Second-order bounds on the B–N spin correlation in HBN⁻

HBN⁻ is linear, in the order H–B–N along z. It has B–H = 1.20 Å and B–N = 1.26 Å. Ĥ is the Coulomb Hamiltonian of 10 electrons (4 more are frozen) in 9 orbitals: 3σ² 4σ² 5σ² 1π⁴ of Hartree–Fock (RHF) in aug-cc-pVDZ, and the 4 virtual combinations closest to the STO-3G space. Its rounded integrals define a finite-basis problem, not the continuum one. Energies are in Eh, with totals counted from E(RHF) = −79.688 Eh. The Fock levels are 3σ −0.774 (66% on N), 4σ −0.381 (51% on H), 5σ −0.215 (89% on N), 1π −0.117 (62% on N), 2π 0.608 (62% on B), 6σ 0.738 (56% on B) and 7σ 1.434 (58% on B). Percentages are uncertified weights of orbitals on atoms and, below, of vectors in excitations i → a of the RHF determinant (only the largest are listed).

ψ is the lowest of 1436 ¹A₁ states (in C₂v), and A is the B–N spin correlation, the scalar product of the valence spins on the two atoms. Operators are projected on these states. Atomic orbitals are the valence STO-3G functions, projected on the active orbitals and Löwdin-orthogonalized. Enclose ⟨A⟩ in ψ with a width quadratic in the error of the trial states φ: configuration interaction truncated by excitation rank. A sharp floor under the second level may be used. Bounds are rounded outwards. Widths are taken from the printed bounds; other table entries, intermediate steps and diagnostics use unrounded values.

As exceptions, shares of the width and ratios quoted in the text come from the printed numbers. The bound s on the sine of φ's angle to ψ is rounded up.

On the ¹A₁ states, verified factorizations give A₋ = −6 ≤ A ≤ A₊ = 0. The second ¹A₁ level (95% 1π → 2π), rounded down, is β = 0.263. A verified Cholesky factorization of Ĥ − β plus a rank-one term proves that only ψ lies below it (this step needs the whole matrix, and is not timed below). Let E and a be the means in φ, r = (Ĥ − E)φ, σ = ‖r‖ and f = (A − a)φ. By Temple and Eckart, the sine of φ's angle to ψ is at most s = σ/√(σ² + (β − E)²).

For x ⊥ φ, subtracting [Ĥ, |x⟩⟨φ| − |φ⟩⟨x|] from A leaves ⟨A⟩ unchanged since ψ is an eigenstate (the hypervirial theorem). In φ, the mean becomes a′ = a − 2⟨r, x⟩ and the spread ρ = ‖f − Kx‖, where K is Ĥ − E projected off φ. Splitting ψ along and across φ then puts ⟨A⟩ between a′ ∓ 2sρ + s²(A∓ − a′ ∓ 2σ‖x‖), and solving Kx ≈ f removes the term linear in s.

CISDTQ5 has E = −0.1112 and σ = 0.02105, so s = 0.02105/√(0.02105² + 0.3742²) ≈ 0.0562. It has a = −1.3931, ‖f‖ = 1.195 and ⟨r, f⟩ = 0.000465. On f, K has mean 1.2220 and root mean square 1.4331, so the best multiple is x = (1.2220/1.4331²) f = 0.595 f, with ρ = 1.195×√(1 − (1.2220/1.4331)²) ≈ 0.624. With x minimizing ρ among m vectors f, Kf, …:
m | ms | ρ | ‖x‖ | a′ | 2sρ | lower | upper
0 | – | 1.20 | 0 | −1.3931 | 0.134 | −1.55 | −1.25
1 | 25 | 0.624 | 0.711 | −1.3937 | 0.0701 | −1.48 | −1.31
2 | 47 | 0.327 | 1.13 | −1.3937 | 0.0368 | −1.446 | −1.352
4 | 66 | 0.0900 | 1.39 | −1.3938 | 0.0101 | −1.419 | −1.379
8 | 100 | 0.0149 | 1.43 | −1.3939 | 0.00167 | −1.411 | −1.387
16 | 160 | 0.000308 | 1.43 | −1.3939 | 3.45×10⁻⁵ | −1.409 | −1.389

At m = 16 the bounds are −1.3939 − 3.45×10⁻⁵ − 0.00315×(4.606 + 0.060) and −1.3939 + 3.45×10⁻⁵ + 0.00315×(1.394 + 0.060). The two terms in ρ are then 0.34% of the width, against 89% at m = 0. The last x is 65% 1π² → 2π², 7.5% 4σ 1π → 2π 6σ and 5.3% 3σ 1π → 2π 7σ, and its largest contributions to a′ − a are −0.00015 (4σ² 1π⁴ → 2π⁴ 6σ²), −5.9×10⁻⁵ (3σ 5σ 1π⁴ → 2π⁴ 6σ 7σ) and −5.8×10⁻⁵ (3σ² 1π⁴ → 2π⁴ 6σ 7σ).

Diagonalization gives −1.39386, from which these errors are counted. Each row uses the first m within 15% of its best width (before clipping to A's range), and the last column divides its width by 0.322, the distance from RHF's −1.072 to the uncertified true −1.394 (A₋ or A₊ marks a bound no better than that):
φ | dimension | σ | s | error of a | of the last a′ | width at m = 0 | m used | lower | upper | relative width
RHF | 1 | 0.444 | 0.861 | 0.32 | −0.049 | 6.0 | 1 | A₋ | A₊ | 19
CISD | 78 | 0.152 | 0.384 | 0.029 | −0.00013 | 2.8 | 8 | −2.2 | −1.1 | 3.4
CISDT | 298 | 0.137 | 0.350 | 0.033 | −1.2×10⁻⁵ | 2.5 | 8 | −2.02 | −1.16 | 2.7
CISDTQ | 751 | 0.0364 | 0.0970 | 0.00080 | −2.7×10⁻⁵ | 0.53 | 8 | −1.442 | −1.376 | 0.20
CISDTQ5 | 1163 | 0.0211 | 0.0562 | 0.00074 | −3.0×10⁻⁶ | 0.30 | 16 | −1.409 | −1.389 | 0.062
CISDTQ56 | 1380 | 0.00421 | 0.0113 | 8.7×10⁻⁶ | −2.4×10⁻⁷ | 0.056 | 16 | −1.39445 | −1.39367 | 0.0024

From CISD to CISDTQ56, s falls 34-fold, the plain width 50-fold and the corrected one 1400-fold. The RHF value, −1.071886, is first excluded by CISD, and CISDTQ56 proves that correlation in this space lowers ⟨A⟩ by 0.32178 to 0.32257. ⟨A⟩ is negative, as CISD is the first to prove.

Changing B–N from 1.26 Å, with new orbitals, CISDTQ56 gives:
B–N | RHF | range | s | m | ρ | a′ | lower | upper
1.10 Å | −1.08 | [−6, 0] | 0.0054 | 16 | 0.00023 | −1.35201 | −1.35215 | −1.35196
1.50 Å | −1.05 | [−6, 0] | 0.029 | 16 | 0.00085 | −1.4508 | −1.4546 | −1.4495
1.70 Å | −1 | [−6, 0] | 0.051 | 16 | 0.0022 | −1.489 | −1.501 | −1.484
2.00 Å | −0.74 | [−6, 0] | 0.077 | 16 | 0.0052 | −1.506 | −1.535 | −1.495

So ⟨A⟩ falls at each step up to 1.70 Å.